A local average in the hard-core lattice gas on a three-dimensional net with coordination 4 and 5

The infinite net has sites A, B, C and D in each cell (x,y,z). The bonds are A–B, A–B(−1,0,0), A–C(−1,0,−1), A–D, B–C, B–C(0,−1,0), B–D(0,0,−1), C–D, C–D(1,0,0) and their translates, where a bare letter means cell 0. Each site holds n = 0 or 1 particles. The Boltzmann weight has a factor (1 − nᵢnⱼ) for each bond and (1/2)^nᵢ for each site. Bound ⟨nᵢ⟩ on site D, averaged over the lattice's symmetries, in any periodic Gibbs state.

Bounds are rounded outwards (lower ones down, upper ones up), and the gaps between them come from the printed numbers.

Averaging over lattice symmetries keeps a state Gibbs. In a Gibbs state any finite set of free sites has Boltzmann probabilities given its boundary (the Dobrushin–Lanford–Ruelle equations), but the boundary's distribution is unknown. So any quantity's average lies between its least and greatest conditional mean, and terms that average to zero by symmetry may be added to it first. The tables give these conditional means, with one boundary state for each distinct row of means, and in each ⟨X⟩ is the wanted average. Boundary states that break an exclusion, or leave the free sites no allowed state, cannot occur and are left out.

Let site 0 = A be free, with the boundary 1 = B, 2 = B(−1,0,0), 3 = C(−1,0,−1), 4 = D. Take X = n₀ and Y = n₄. By symmetry ⟨X⟩ = ⟨Y⟩.
boundary | odds 0:1 | X | Y | X − (X − Y) | X − (1/4)(X − Y)
0000 | 2:1 | 1/3 | 0 | 0 | 1/4
0001 | 1:0 | 0 | 1 | 1.000 | 1/4
0010 | 1:0 | 0 | 0 | 0 | 0
X − (X − Y) is least at 0000 and 0010, so ⟨X⟩ ≥ 0. X − (1/4)(X − Y) is greatest at 0000 and 0001, so ⟨X⟩ ≤ 1/4.

Let sites 0 = C(−1,0,−1) and 1 = A be free, with the boundary 2 = B(−1,0,−1), 3 = B(−1,1,−1), 4 = D(−1,0,−1), 5 = D(0,0,−1), 6 = B, 7 = B(−1,0,0), 8 = D. Take X = n₁, Y = n₈, V = n₀ and W = (n₆ + n₇)/2. By symmetry ⟨X⟩ = ⟨Y⟩ and ⟨V⟩ = ⟨W⟩.
boundary | odds 00:01:10 | X | Y | V | W | X − (3/13)(X − Y) − (5/11)(V − W) | X − (1/4)(X − Y)
0000000 | 2:1:1 | 1/4 | 0 | 1/4 | 0 | 0.079 | 0.188
0000001 | 2:0:1 | 0 | 1 | 1/3 | 0 | 0.079 | 1/4
0000010 | 2:0:1 | 0 | 0 | 1/3 | 1/2 | 5/66 | 0
0000011 | 2:0:1 | 0 | 1 | 1/3 | 1/2 | 0.307 | 1/4
0000110 | 2:0:1 | 0 | 0 | 1/3 | 1 | 0.303 | 0
0000111 | 2:0:1 | 0 | 1 | 1/3 | 1 | 0.534 | 1/4
0001000 | 2:1:0 | 1/3 | 0 | 0 | 0 | 0.256 | 1/4
0001001 | 1:0:0 | 0 | 1 | 0 | 0 | 0.231 | 1/4
0001010 | 1:0:0 | 0 | 0 | 0 | 1/2 | 0.227 | 0
0001011 | 1:0:0 | 0 | 1 | 0 | 1/2 | 0.458 | 1/4
0100110 | 1:0:0 | 0 | 0 | 0 | 1 | 0.455 | 0
0100111 | 1:0:0 | 0 | 1 | 0 | 1 | 0.685 | 1/4
X − (3/13)(X − Y) − (5/11)(V − W) is least at 0000010, so ⟨X⟩ ≥ 5/66. X − (1/4)(X − Y) is greatest at 0000001, 0000011 and five other rows, so ⟨X⟩ ≤ 1/4.

Using every such identity gives a linear program for the boundary states' probabilities. Each row below adds one set of free sites, which replaces any that it contains. Gaps are relative to |⟨nᵢ⟩|, which is 0.183 at the last row's midpoint.
region added | unknowns | ⟨nᵢ⟩ ≥ | ⟨nᵢ⟩ ≤ | gap | time
each single site | 36 | 0.076 | 0.250 | 95% | 0.03 s
A, D | 38 | 0.076 | 0.240 | 90% | 0.02 s
C(−1,0,−1), A | 62 | 0.124 | 0.218 | 51% | 0.03 s
B(−1,0,0), A | 134 | 0.142 | 0.196 | 30% | 0.07 s
D(−1,0,−1), B(−1,0,0), A | 158 | 0.156 | 0.196 | 22% | 0.06 s
B(−1,0,0), A, D | 288 | 0.162 | 0.196 | 19% | 0.2 s
D(0,0,−1), A, B, A(1,0,0) | 328 | 0.165 | 0.196 | 17% | 0.2 s
D(0,0,−1), A, B, D, A(1,0,0) | 576 | 0.166 | 0.193 | 15% | 0.5 s
D(0,0,−1), A, B, D, A(1,0,0), D(1,0,0) | 624 | 0.166 | 0.193 | 15% | 0.5 s
A, B, C, D, A(1,0,0), D(1,0,0), A(1,0,1) | 792 | 0.175 | 0.190 | 8.2% | 1 s

In row 8, the range is [0.000, 0.334] from one region and its own symmetries alone, [0.136, 0.215] with identities between single sites and [0.163, 0.194] with those between pairs. The largest shifts, in total variation, that each neighbour alone can cause in a site's distribution sum to as much as 5×1/3 ≈ 1.67, so Dobrushin's criterion does not apply. With the weight (1/2)^(nᵢ) changed to w^(nᵢ), row 8 gives [0.106, 0.113] at w = 1/5, [0.138, 0.154] at w = 1/3, [0.185, 0.224] at w = 2/3 and [0.197, 0.245] at w = 4/5.